Delsarte–Yudin bounds for 35 axes on ℝP² with the soft-core repulsion 1/(1 + (r/0.5)³)

N = 35 undirected axes in ℝ³ act as classical particles. Two at an angle θ have the distance r = sin θ. The energy E sums 1/(1 + (r/0.5)³) over all 595 pairs, and E₀ is its minimum. Particles may coincide.

Bounds are rounded outwards (lower ones down, upper ones up). Gaps and the slack on the trial come from the printed bounds, and shares of the slack are rounded so that they add up.

Write 1/(1 + (r/0.5)³) as f(t), with t = cos²θ. The zonal polynomials of ℝP² are P₁ = (3t − 1)/2, P₂ = (35t² − 30t + 3)/8, P₃ = (231t³ − 315t² + 105t − 5)/16, P₄ = (6435t⁴ − 12012t³ + 6930t² − 1260t + 35)/128, P₅ = (46189t⁵ − 109395t⁴ + 90090t³ − 30030t² + 3465t − 63)/256, … By the addition theorem, each structure factor S_k = 1 + (2/35) Σ_pairs P_k(t) is a sum of squares. For h = Σ c_k P_k,
E = 612.5 c₀ − 17.5 h(1) + Σ_pairs (f − h) + 17.5 Σ_(k≥1) c_k S_k,
so E₀ ≥ 612.5 c₀ − 17.5 h(1) if h ≤ f and c₁, c₂, … ≥ 0. Numerically f = 0.261 + 0.441 P₁ + 0.250 P₂ + 0.0882 P₃ + 0.0101 P₄ − 0.0137 P₅ − 0.0147 P₆ − 0.00985 P₇ + … The negative P₅ term rules out h = f.

Linear programs find h, and interval arithmetic proves h ≤ f. The dual optimum (uncertified) gives a particle w partners at each contact point t, and its first negative S_k shows the least degree worth trying next.
degree | t (w) with w ≥ 0.01 | f(t) | lower bound | next S_k ≤ −0.002 (k ≤ 30) | seconds
1 | 0.314 (34) | 0.18 | 107.2 | S₂ = −12 | 0.02
2 | 0 (15), 0.563 (19) | 0.111, 0.302 | 129.3 | S₃ = −9.0 | 0.03
3 | 0.107 (22), 0.691 (12) | 0.129, 0.421 | 138.33 | S₄ = −7.0 | 0.04
4 | 0 (2.3), 0.099 (17.5), 0.594 (12.9), 1 (1.3) | 0.111, 0.128, 0.326, 1 | 139.492 | S₇ = −1.2 | 0.04
7 | 0.053 (11.3), 0.137 (8.7), 0.596 (12.7), 1 (1.3) | 0.119, 0.135, 0.327, 1 | 139.499 | S₁₂ = −0.022 | 0.04
12 | 0 (0.01), 0.054 (11.3), 0.138 (8.7), 0.596 (12.7), 1 (1.3) | 0.111, 0.12, 0.135, 0.327, 1 | 139.499 | S₂₀ = −0.99 | 0.05
20 | 0.049 (8.8), 0.085 (4.1), 0.143 (7.1), 0.596 (12.7), 1 (1.3) | 0.119, 0.125, 0.136, 0.327, 1 | 139.499 | – | 0.06

The best of 300 descents puts the particles on 17 sites, to within r = 0.02: 1 site holding 3 and 16 sites holding 2. Between sites t runs from 0.0004 to 0.704. Its S_k start 0.0023, 0.0024, 0.0097, 0.31, 6.3, 2.5, 0.59. Its verified energy gives 139.499 ≤ E₀ ≤ 139.812. Random positions average 155.25, so the correlation energy (the amount that the upper bound saves) is 15.44. Relative to the correlation energy, the gap is 211% at degree 1, 68% at 2, 9.6% at 3, 2.1% at 4, 2.0% at 7, 2.0% at 12 and 2.0% at 20.

A short certificate is exactly
h = 0.25628 + 0.4222 P₁ + 0.2307 P₂ + 0.0775 P₃ + 0.0133 P₄,
with h ≤ f proved on 22 subintervals. It has h(1) = 0.99998 against f(1) = 1, so E₀ ≥ 139.471. Its slack on the trial is 0.341. From unrounded values, the S_k supply 33.2% of that, including S₁ (4.9%), S₂ (2.8%), S₃ (3.9%) and S₄ (21.6%). The table shares out the rest, assigning the trial's pairs to the nearest local minimum of f − h.
t | P₁, P₂, P₃, P₄ | f | h | pairs | share of slack
0 | −0.5, 0.375, −0.313, 0.273 | 0.11111 | 0.11111 | 88 | 0.7%
0.087 | −0.37, 0.082, 0.119, −0.232 | 0.12533 | 0.12529 | 274 | 11.8%
0.594 | 0.391, −0.309, −0.335, 0.12 | 0.32578 | 0.32574 | 214 | 54.2%
1 | 1, 1, 1, 1 | 1.00000 | 0.99998 | 19 | 0.1%

The same h gives E₀ ≥ 0.12814N² − 0.49999N for every N.
N | lower | trial's sites × occupancy | upper
33 | 123.044 | 16×2 + 1×1 | 123.241
34 | 131.130 | 17×2 | 131.411
35 | 139.471 | 1×3 + 16×2 | 139.812
36 | 148.069 | 18×2 | 148.431
37 | 156.924 | 1×3 + 17×2 | 157.366

Must particles come close? If all pairs have r ≥ r₀, h ≤ f is only needed there, and degree 30 gives E ≥ 139.524 for r₀ = 0.02, E ≥ 139.643 for r₀ = 0.05 and E ≥ 140.003 for r₀ = 0.1. The last exceeds the upper bound, so every ground state has a pair with r < 0.1.